Rydberg blockade on a 26-site patch of the triangular lattice, at detuning Δ = 3

26 atoms sit on a triangular grid of spacing 1 (dots are empty):
   .   1   2   .   .   .   .
 .   3   4   5   6   .   .
   .   7   8   9  10   .   .
11  12  13  14  15  16   .
  17  18  19  20  21  22  23
 .  24   .  25   .   .  26
A radius of 1.9 blockades 95 pairs. No such pair may be doubly excited. In units of half the Rabi frequency, H = −Σ σˣᵢ − Δk on the allowed configurations, where k counts excited atoms and Δ = 3. Bound the lowest energy E₀.

Bounds, including those on Hψ/ψ, ⟨k⟩ and the cliques' levels, are rounded outwards (lower ones down, upper ones up). Widths come from the printed bounds.

Keeping the blockade only inside the cliques {1,2,3,4}, {5,6,8,9}, {7,11}, {10,15,16,21}, {12,17,18,24}, {13}, {14,19,20,25}, {22,23,26} enlarges the space, which can only lower the energy. Each clique is then a superatom whose drive grows as √size, with lowest level −(3 + √(9 + 4×4))/2 = −4, −(3 + √(9 + 4×3))/2 > −3.792, −(3 + √(9 + 4×2))/2 > −3.562 and −(3 + √(9 + 4×1))/2 > −3.303, so E₀ ≥ −5×4 − 3.792 − 3.562 − 3.303 = −30.657.

Off-diagonal elements are ≤ 0, so E₀ ≥ min Hψ/ψ for any ψ > 0 (Barta). The N(k) configurations with k excitations leave at most F(k) atoms free to be excited. Take ψ = 1.18ᵏ. Then Hψ/ψ (last column) is lowest for an excited set that leaves the most free:
k | N | such a set | its free atoms | F | −k/1.18 − 3k − 1.18F ≥
0 | 1 | {} | {1…26} | 26 | −30.68
1 | 26 | {23} | {1…15,17…21,24,25} | 22 | −29.81
2 | 230 | {11,24} | {1…6,8,9,10,13,14,15,16,20,21,22,23,25,26} | 19 | −30.12
3 | 884 | {11,23,24} | {1…6,8,9,10,13,14,15,20,21,25} | 15 | −29.25
4 | 1551 | {11,24,25,26} | {1…6,8,9,10,13,15,16} | 12 | −29.55
5 | 1227 | {3,11,13,24,25} | {5,6,10,15,16,22,23,26} | 8 | −28.68
6 | 417 | {3,5,11,13,24,25} | {15,16,22,23,26} | 5 | −28.99
7 | 70 | {3,5,11,13,15,24,25} | {23,26} | 2 | −29.3
8 | 5 | {1,6,11,13,16,24,25,26} | {} | 0 | −30.78
So this ψ gives E₀ ≥ −30.78. From above, ψ = 5.3ᵏ weights the rows by N×28.09ᵏ, mostly k = 6 (6.5%), k = 7 (30.8%) and k = 8 (61.9%). The unrounded weights give ⟨k⟩ ≥ 7.5388, so E₀ ≤ −(3 + 2/5.3)⟨k⟩ ≤ −25.46.

Now let ψ be any function of k. Barta gives E₀ ≥ −29.34 if every ratio r(k) = ψ(k+1)/ψ(k) has F(k)r(k) ≤ 29.34 − 3k − k/r(k−1). Rounding each down:
  r(0) = 29.34/26 → 1.128
  r(1) = (29.34 − 3 − 1/1.128)/22 → 1.156
  r(2) = (29.34 − 6 − 2/1.156)/19 → 1.137
  r(3) = (29.34 − 9 − 3/1.137)/15 → 1.18
  r(4) = (29.34 − 12 − 4/1.18)/12 → 1.162
  r(5) = (29.34 − 15 − 5/1.162)/8 → 1.254
  r(6) = (29.34 − 18 − 6/1.254)/5 → 1.311
  r(7) = (29.34 − 21 − 7/1.311)/2 → 1.5
and finally 29.34 − 24 − 8/1.5 ≈ 0.0067 ≥ 0. This is a tridiagonal eigenproblem with squared off-diagonals (k+1)F(k) = 26, 44, 57, 60, 60, 48, 35, 16. Rayleigh's upper bound replaces F(k) by its mean (k+1)N(k+1)/N(k), giving 26, 2²×230/26 ≈ 35.4, 3²×884/230 ≈ 34.6, 4²×1551/884 ≈ 28.1, 5²×1227/1551 ≈ 19.8, 6²×417/1227 ≈ 12.2, 7²×70/417 ≈ 8.23, 8²×5/70 ≈ 4.57.

Barta's and Rayleigh's bounds, each optimized separately, with parameters counted after symmetry and widths relative to the 2.9144 that driving provably gains below −24:
  ψ(k), from the two tridiagonal eigenvalues (8 parameters): [−29.3375, −25.4683], 133%
  a factor per excited atom (26 parameters, 0.2 s): [−28.7427, −26.8374], 65%
  × a function of k (33 parameters, 0.3 s): [−27.7110, −26.8385], 30%
  × a factor per free atom (59 parameters, 3 s): [−27.0244, −26.9069], 4.0%
  eigenvector (all 4411 configurations): [−26.9145, −26.9144]

Eigenvectors also give E₀ ≥ −25.1297 at Δ = 2.75 and −28.7256 at 3.25. By concavity in Δ, the ground state's ⟨k⟩ lies between 4(26.9144 − 25.1297) = 7.1388 and 4(28.7256 − 26.9144) = 7.2448. So a measurement finds one of the 5 maximum independent sets with probability ≥ ⟨k⟩ − 7 ≥ 0.1388 (numerically 0.43).